The magnetization curve of a spin-½ Heisenberg strip with three sites, one square and one pendant spin per cell

Each cell n ∈ ℤ has spins aₙ, bₙ and cₙ of length ½ (ħ = 1), and

H = H₀ − h Sᶻ_total, with H₀ = Σₙ [aₙ·bₙ + aₙ·cₙ + cₙ·aₙ₊₂ + cₙ·cₙ₊₁].

Bound M, the ground state's Sᶻ per cell, for h ≥ 0.

Bounds on energies, M and h are rounded outwards (lower ones down, upper ones up). Widths come from the printed bounds.

Let e(h) be the ground-state energy per cell. At h = 2.4, the translates of

K = 0.6 a₂·b₂ + 0.4 a₃·b₃ + 0.6 a₂·c₂ + 0.4 a₃·c₃ + c₁·a₃ + 0.5 c₁·c₂ + 0.5 c₂·c₃ − 0.8 aᶻ₂ − 1.6 aᶻ₃ − 1.5 bᶻ₂ − 0.9 bᶻ₃ − 0.9 cᶻ₁ − 1.1 cᶻ₂ − 0.4 cᶻ₃

add up to H. The lowest sectors of K begin at −2.783 for total Sᶻ = ½ (35 states), −3.001 for 3/2 (21), −3.008 for 5/2 (7) and −2.6 for 7/2 (1). So e(2.4) ≥ −3.008.

Below, L ≤ e comes in the same way from clusters of up to ten spins, with the best added operator that cancels between translates. These are separate certificates, which are not printed, and L(2.4) = −2.933 improves on the bound from K. A matrix-product state with ⟨H₀⟩ ≤ ε and magnetization m (both rounded safely) gives e ≤ U = ε − hm, rounded up. Reversing all spins shows that M ≥ 0 for h > 0. A ground state at h is a trial state at h′, so (h′ − h)M ≤ U(h) − L(h′), and the best h′ on each side gives the last column. A cluster certificate proves M = 1.5 for h > 3.518.

h | ε | m | U | L | proved M
0 | −1.4911 | 0 | −1.4911 | −1.55 | within ±0.23
0.3 | −1.4662 | 0.1481 | −1.5106 | −1.559 | 0 to 0.41
0.6 | −1.3919 | 0.3151 | −1.5809 | −1.636 | 0.07 to 0.55
0.9 | −1.286 | 0.4566 | −1.6969 | −1.756 | 0.22 to 0.69
1.2 | −1.1326 | 0.6024 | −1.8554 | −1.907 | 0.36 to 0.82
1.5 | −0.9385 | 0.7465 | −2.0582 | −2.107 | 0.50 to 0.95
1.8 | −0.7347 | 0.8703 | −2.3012 | −2.347 | 0.65 to 1.06
2.1 | −0.5183 | 0.9814 | −2.5792 | −2.626 | 0.78 to 1.15
2.4 | −0.2964 | 1.0802 | −2.8888 | −2.933 | 0.90 to 1.25
2.7 | −0.081 | 1.1648 | −3.2259 | −3.269 | 0.99 to 1.31
3 | 0.1443 | 1.2438 | −3.5871 | −3.637 | 1.09 to 1.36
3.3 | 0.4378 | 1.3367 | −3.9733 | −4.008 | 1.17 to 1.43
3.6 | 1 | 1.5 | −4.4 | −4.4 | 1.5

The trial magnetization rises at every step of this grid until it saturates.

At h = 1.8, the rows 1.2 and 2.4 give (−1.907 + 2.3012)/0.6 ≤ M ≤ (−2.3012 + 2.933)/0.6. That interval depends on the cluster (a run of sites in the order a₁, b₁, c₁, a₂, …) as follows. The row c₁…c₃ beats the −3.008 of K on the same cluster, because K has only simple weights and no other added operator.

best of up to three clusters of each length, by the sum of both L | L(1.2) | L(2.4) | M(1.8) | width, as a part of saturation | time
c₁…a₃ | −2.321 | −3.161 | 0 to 1.44 | 96% | 0.1 s
b₁…a₃ | −2.315 | −3.159 | 0 to 1.43 | 95% | 0.1 s
c₁…c₃ | −2.055 | −3.006 | 0.41 to 1.18 | 51% | 0.3 s
c₁…a₄ | −1.94 | −2.974 | 0.60 to 1.13 | 35% | 0.3 s
c₁…b₄ | −1.923 | −2.973 | 0.63 to 1.12 | 33% | 2 s
first table (up to 10 spins) | −1.907 | −2.933 | 0.65 to 1.06 | 27% | 11 s

The rounded table can't prove an exactly flat plateau, but it limits how wide one can be. A state of magnetization M has ⟨H₀⟩ ≥ L + hM for every row of the first table. To be a ground state it must lie at or below every trial energy, which is possible only between the fields listed here for chosen values of M.

M | ⟨H₀⟩ ≥ | lowest h | highest h
0 | −1.55 | 0 | (−1.3919 + 1.55)/0.3151 ≤ 0.51
1/2 | −1.306 | (−1.306 + 1.3919)/(0.5 − 0.3151) ≥ 0.46 | (−0.9385 + 1.306)/(0.7465 − 0.5) ≤ 1.50
1 | −0.526 | (−0.526 + 0.9385)/(1 − 0.7465) ≥ 1.62 | (−0.081 + 0.526)/(1.1648 − 1) ≤ 2.71